Lowest energy at 3 flux quanta per cell in a rectangular lattice with plane group pm

A spinless charge in the infinite plane has H = (−i∇ − A)² + V, with

V = −0.2 C₁ − 0.2 C₂ − 0.2 C₃
C₁ = cos x
C₂ = cos y
C₃ = cos x sin y

The coordinates are the phases bᵢ·r of the cell's reciprocal basis, so ∇² = ∂x² + 1.5∂y², with energies in units of ħ²b₁²/2m. Reciprocal vectors G = (h, j) have integer entries, and |G|² = h² + 1.5j². Lengths are in units of 1/b₁. The field B = curl A is uniform, and B times the cell's area is 2π × 3. Bound the bottom E₀ of the spectrum.

Bounds are rounded outwards (lower ones down, upper ones up) unless marked ≈, and the factors exp(−X/2) and √(1 − exp(−X)) below are rounded up. Percentages come from the printed numbers.

The cell's area is 4π²/√1.5, so B ≈ 0.5847726, and without V the Landau levels are (2n + 1)B. Term by term V ≥ −(0.2×1 + 0.2×1 + 0.2×1) = −0.6, and subdividing the cell proves V ≥ v = −0.483. Hence E₀ ≥ B + v ≥ 0.101. By the diamagnetic inequality, E₀ is also at least its value with no field, which plane waves put above −0.038. To mix the two, let K = (−i∇ − A)² ≥ B and write H = 0.8K + (0.2K + V). The bracket is at least the bottom of −0.2∇² + V, which plane waves put above −0.157. So E₀ ≥ 0.8B − 0.157 ≥ 0.310, better than either.

Let P project on the lowest Landau level. It turns a wave exp(iG·r) into exp(−X/2) times a unitary, with X = |G|²/2B. These are the waves of V and V²:

wave | G² | sum of coefficients' sizes ≤ | X | exp(−X/2) ≤
C₁ | 1 | 1 | 0.855 | 0.653
C₂ | 1.5 | 1 | 1.283 | 0.527
C₃ | 2.5 | 1 | 2.14 | 0.344
C₄ = sin y | 1.5 | 1 | 1.283 | 0.527
C₅ = cos x cos y | 2.5 | 1 | 2.14 | 0.344
C₆ = cos 2x | 4 | 1 | 3.42 | 0.181
C₇ = cos 2x sin y | 5.5 | 1 | 4.70 | 0.096
C₈ = cos 2y | 6 | 1 | 5.13 | 0.077
C₉ = cos x sin 2y | 7 | 1 | 5.99 | 0.051
C₁₀ = cos 2x cos 2y | 10 | 1 | 8.55 | 0.014

So ‖PVP‖ ≤ 0.2×0.653 + 0.2×0.527 + 0.2×0.344 = 0.3048. Each wave leaks out of the level with amplitude √(1 − exp(−X)), so the squared coupling to higher levels is at most (0.2×0.759 + 0.2×0.851 + 0.2×0.94)² ≤ 0.261. It's also at most ‖PV²P‖, and
V² = 0.05 + 0.04 C₄ + 0.08 C₅ + 0.03 C₆ + 0.04 C₇ + 0.01 C₈ + 0.04 C₉ − 0.01 C₁₀
makes that at most 0.05 + 0.04×0.527 + 0.08×0.344 + 0.03×0.181 + 0.04×0.096 + 0.01×0.077 + 0.04×0.051 + 0.01×0.014 ≤ 0.111. The two blocks of H are at least B − 0.3048 ≥ 0.2799 and 3B + v ≥ 1.2713. The 2×2 matrix with that diagonal and squared coupling 0.111 gives E₀ ≥ 0.178, which is no improvement. From above, the level's Gaussian state damps each wave by exp(−X). Centred at (0, 1/6)π, where C₁ ≈ 1.00, C₂ ≈ 0.87 and C₃ ≈ 0.50, it gives E₀ ≤ 0.440.

The unitaries for (1, 0) and (0, 1) commute up to exp(±2πi × 1/3), so they reduce to 3×3 clock and shift matrices, times phases exp(iθ₁) and exp(iθ₂). Now let P keep N levels. At each θ, Ritz's method gives an upper bound. Any E < (2N + 1)B + v is a lower one if no eigenvalue falls below it on subtracting [PV²P − (PVP)²]/[(2N + 1)B + v − E] (Schur). The best state's energy is stationary in θ, so a grid of half-spacing δ misses it by at most ½Σ|V(G)|(|h| + |j|)²δ² ≈ 0.600δ², an allowance that the lower bounds include.

N | (2N + 1)B + v | E₀ ≥ | E₀ ≤ | width/(B − E₀) | allowance for θ | time
1 | 1.27 | 0.379 | 0.419 | 22% | 0.00023 | 0.2 s
2 | 2.44 | 0.396 | 0.409 | 7.0% | 0.00023 | 0.2 s
4 | 4.78 | 0.39953 | 0.40017 | 0.35% | 2.5×10⁻⁵ | 0.3 s
8 | 9.46 | 0.399645 | 0.399673 | 0.015% | 2.5×10⁻⁵ | 0.5 s

So 0.399645 ≤ E₀ ≤ 0.399673, and the lattice lowers the energy by between 0.185099 and 0.185128. The lowest level's upper bound alone finds 90% of the proved 0.185099. At other fields:

flux quanta | B | E₀ | B − E₀
0 | 0 | [−0.038, −0.037] | [0.037, 0.038]
2 | 0.3898 | [0.239, 0.240] | [0.149, 0.151]
3 | 0.5847726 | [0.399645, 0.399673] | [0.185099, 0.185128]
6 | 1.1695 | [0.900, 0.901] | [0.268, 0.270]